The transverse-field Ising model on a 14-site fragment of the body-centred cubic lattice, at Γ = 1

With Pauli matrices on 14 sites, H = C − Γ Σ Xᵢ and C = Σ J ZᵢZⱼ over 24 bonds:
J = 1 on 1–4, 1–5, 1–9, 2–5, 2–6, 2–9, 2–10, 3–6, 3–7, 3–10, 5–12, 5–13, 6–13, 6–14, 8–12, 9–12, 9–13, 10–13, 10–14, 11–14
J = −1 on 1–8, 3–11, 4–12, 7–14
Bound the lowest energy E₀.

Bounds are rounded outwards (lower ones down, upper ones up), and the values g(b) are rounded down before they are summed. Errors come from the printed bounds.

C is least, −16, in 72 configurations, such as {4,5,6,7,9,10} down, which frustrates 4–12, 7–14, 8–12, 11–14. So −16 − 14×1 = −30 ≤ E₀ ≤ −16. Give each site half of its bonds' energy, of size at most ½Σ|J|. Xᵢ anticommutes with that, so E₀ ≥ −4×√(1² + 1²) − 10×√(1² + 2²) ≥ −28.018. That ignores frustration. Sharing out only 0.5C, and bounding the rest by C's minimum, E₀ ≥ −0.5×16 − 4×√(1² + 0.5²) − 10×√(1² + 1²) ≥ −26.615.

No off-diagonal element is positive, so E₀ ≥ min Hψ/ψ over configurations, for any ψ > 0 (Barta). Take ψ = r^(C/2) with r = 0.697. If flipping site i raises C by 2bᵢ, then Hψ/ψ = Σ g(bᵢ) with g(b) = −b/2 − 0.697ᵇ, which is at least −2.237 at b = 4, −1.486 at 2, −1 at 0, −1.059 at −2, −2.238 at −4. The worst configuration at each value of C:
C | configurations | down spins of the worst | Hψ/ψ
−16 | 72 | {4,5,6,7,9,10} | 8g(4) + 6g(0) ≥ −23.896
−12 | 192 | {3,4,5,6,9,10} | 5g(4) + 4g(2) + 3g(0) + 2g(−2) ≥ −22.247
−8 | 1504 | {1,4,5,6,7,9,10} | 5g(4) + 2g(2) + 4g(0) + 2g(−2) + g(−4) ≥ −22.513
−4 | 3392 | {1,3,4,5,6,9,10} | 2g(4) + 6g(2) + g(0) + 4g(−2) + g(−4) ≥ −20.864
0 | 6064 | {4,5,7,9} | 3g(4) + 8g(0) + 3g(−4) ≥ −21.425
4 | 3392 | {1,5,7,8} | 5g(2) + 3g(0) + 3g(−2) + 3g(−4) ≥ −20.321
8 | 1504 | {1,7,8} | g(4) + 2g(2) + 4g(0) + 2g(−2) + 5g(−4) ≥ −22.517
12 | 192 | {3,4} | 2g(2) + 3g(0) + 4g(−2) + 5g(−4) ≥ −21.398
16 | 72 | {4,7} | 6g(0) + 8g(−4) ≥ −23.904
So Barta's bound is E₀ ≥ −23.904.

The eigenvector certifies −22.18018 ≤ E₀ ≤ −22.18017. It has mean X ≈ 0.56, and weight ≈ 0.75 on the 72 minima of C. Optimized Barta and Rayleigh bounds, with sizes counted after symmetry, and errors from that upper end relative to the 6.18017 that it gains below −16:
  log ψ ∝ C (1 parameter): −23.889 (28%) and −21.662 (8.4%)
  a weight per bond (4 parameters): −23.604 (23%) and −21.911 (4.4%)
  + ZᵢZⱼ at distance 2 (11 parameters): −22.551 (6.0%) and −22.087 (1.5%)
  + all ZᵢZⱼ (17 parameters): −22.511 (5.4%) and −22.108 (1.2%)
  + any function of each bᵢ (23 parameters, 0.3 s): −22.261 (1.3%) and −22.165 (0.25%)
Minimizing ⟨H⟩ subject only to ⟨O†O⟩ ≥ 0 needs no enumeration. It gives −23.087 (15%; 55 moments) with O spanned by 1 and single Paulis, −23.012 (13%; 101 moments) with bond ZZ too and −22.209 (0.47%; 513 moments, 2 s) with all bond strings.

The two simple lower bounds at other fields, each retuned, with wC shared out among the sites and the rest bounded by C's minimum:
Γ | w | anticommutation ≥ | r | Barta ≥ | E₀ ≤
0.25 | 0.15 | −18.68 | 0.5 | −17.63 | −17.23
3 | 1 | −48.71 | 0.8553 | −46.85 | −44.20
10 | 1 | −142.18 | 0.9516 | −141.61 | −140.60